Model of an ion on sidebands of two modes with a Kerr term: which of two sectors lies lower

A doublet (σz = ±1, σ₊ = σ₋† = |↑⟩⟨↓|) couples to untruncated oscillators a and b. In units of a's quantum,
H = a†a + b†b + 0.1σz + 0.5a†²a² + 0.1(a²σ₊ + a†²σ₋) + 0.6(b†σ₊ + bσ₋).
E₁ is the lowest energy among the states that H connects to |0,0,↓⟩ (no quanta in a, none in b), and E₂ the same for |0,0,↑⟩. Enclose E₂ − E₁.

Bounds are rounded outwards (lower ones down, upper ones up), and pivots are rounded down. Gaps come from the printed numbers.

First sector. a²σ₊ annihilates |0,0,↓⟩, and b†σ₊ and a†²σ₋ alternately generate |0,0,↓⟩, |0,1,↑⟩, |2,1,↓⟩, |2,2,↑⟩, |4,2,↓⟩, …. In this chain d(n) = ⟨n|H|n⟩ and β(n) = ⟨n−1|H|n⟩², counting sites from 0.
|2j,j,↓⟩: d(2j) = 2j + j − 0.1 + 0.5(2j)(2j−1) = 2j² + 2j − 0.1, β(2j) = 0.01(2j)(2j−1).
|2j,j+1,↑⟩: d(2j+1) = 2j + (j+1) + 0.1 + 0.5(2j)(2j−1) = 2j² + 2j + 1.1, β(2j+1) = 0.36(j+1).
Thus d = −0.1, 1.1, 3.9, 5.1, 11.9, 13.1, 23.9, 25.1, … and β = 0, 0.36, 0.02, 0.72, 0.12, 1.08, 0.3, 1.44, ….

Second sector. bσ₋ annihilates |0,0,↑⟩, and a†²σ₋ and b†σ₊ alternately generate |0,0,↑⟩, |2,0,↓⟩, |2,1,↑⟩, |4,1,↓⟩, |4,2,↑⟩, ….
|2j,j,↑⟩: d(2j) = 2j + j + 0.1 + 0.5(2j)(2j−1) = 2j² + 2j + 0.1, β(2j) = 0.36j.
|2j+2,j,↓⟩: d(2j+1) = (2j+2) + j − 0.1 + 0.5(2j+2)(2j+1) = 2j² + 6j + 2.9, β(2j+1) = 0.01(2j+2)(2j+1).
Thus d = 0.1, 2.9, 4.1, 10.9, 12.1, 22.9, 24.1, 38.9, … and β = 0, 0.02, 0.36, 0.12, 0.72, 0.3, 1.08, 0.56, ….

In the first sector, ψ = (10, −4) has Σψ² = 116 and Σdψ² = −10 + 17.6 = 7.6, and the links subtract 2(40√0.36) ≥ 48, so ⟨H⟩ ≤ (7.6 − 48)/116 ≤ −0.348. For any weight q > 0, a link can lower the energy by at most qψ(n)² + (β/q)ψ(n−1)², by a completed square. So H ≥ diag R, with R(n) = d(n) − q(n) − β(n+1)/q(n+1) and q(0) = 0. In the second sector, q(2j) = 3.2j and q(2j+1) = 1.25(2j+2) give
R(2j) = 2j² + 2j + 0.1 − 3.2j − 0.008(2j+1) = 2j² − 1.216j + 0.092,
R(2j+1) = 2j² + 6j + 2.9 − 1.25(2j+2) − 0.1125 = 2j² + 3.5j + 0.2875.
Beyond site 3, R(n) ≥ R(4) = 5.66 ≥ x = 0.091, so there the pivots of H − x, eliminated inwards by p(n) = d(n) − x − β(n+1)/p(n+1), are at least q(n). From q(4) = 6.4, rounding down:
p(3): 10.809 − 0.72/6.4 → 10.696
p(2): 4.009 − 0.12/10.696 → 3.997
p(1): 2.809 − 0.36/3.997 → 2.718
p(0): 0.009 − 0.02/2.718 → 0.001
All are positive, so E₂ ≥ 0.091 > −0.348 ≥ E₁.

Conversely, for E₂, ψ = (20, −1) has Σψ² = 401 and Σdψ² = 40 + 2.9 = 42.9, and the links subtract 2(20√0.02) ≥ 5.65, so ⟨H⟩ ≤ (42.9 − 5.65)/401 ≤ 0.093. For E₁, q(2j) = 2(2j) and q(2j+1) = 2(j+1) give
R(2j) = 2j² + 2j − 0.1 − 2(2j) − 0.18 = 2j² − 2j − 0.28,
R(2j+1) = 2j² + 2j + 1.1 − 2(j+1) − 0.005(2j+1) = 2j² − 0.01j − 0.905.
Beyond site 3, R(n) ≥ R(4) = 3.72 ≥ x = −0.351, and from q(4) = 8:
p(3): 5.451 − 0.12/8 → 5.436
p(2): 4.251 − 0.72/5.436 → 4.118
p(1): 1.451 − 0.02/4.118 → 1.446
p(0): 0.251 − 0.36/1.446 → 0.002
Hence 0.439 ≤ E₂ − E₁ ≤ 0.093 + 0.351 = 0.444.

With more digits, and the two gaps' sum relative to the splitting of about 0.442:
last site kept | E₁ | E₂ | both gaps/splitting | decided | time
1 | [−0.34927, −0.34852] | [0.09257, 0.09288] | 0.0024 | yes | 7 ms
2 | [−0.349250, −0.349219] | [0.0926388, 0.0926404] | 7.4e-5 | yes | 8 ms
3 | [−0.349241347, −0.349241283] | [0.0926396806, 0.0926396878] | 1.6e-7 | yes | 7 ms
So 0.441880963 ≤ E₂ − E₁ ≤ 0.441881035 from the last row, against 0.2 without the coupling. The last row's upper states have ⟨a†a⟩ ≈ 3.56e-4, ⟨b†b⟩ ≈ 0.147 and ⟨σz⟩ ≈ −0.706, against ⟨a†a⟩ ≈ 0.00552, ⟨b†b⟩ ≈ 6.10e-5 and ⟨σz⟩ ≈ 0.995 (uncertified).

With the couplings scaled by λ:
λ | E₂ − E₁
0.25 | [0.218, 0.219]
0.5 | [0.269, 0.270]
0.75 | [0.346, 0.347]
1 | [0.441, 0.442]
1.25 | [0.550, 0.551]
1.5 | [0.666, 0.667]
2 | [0.914, 0.915]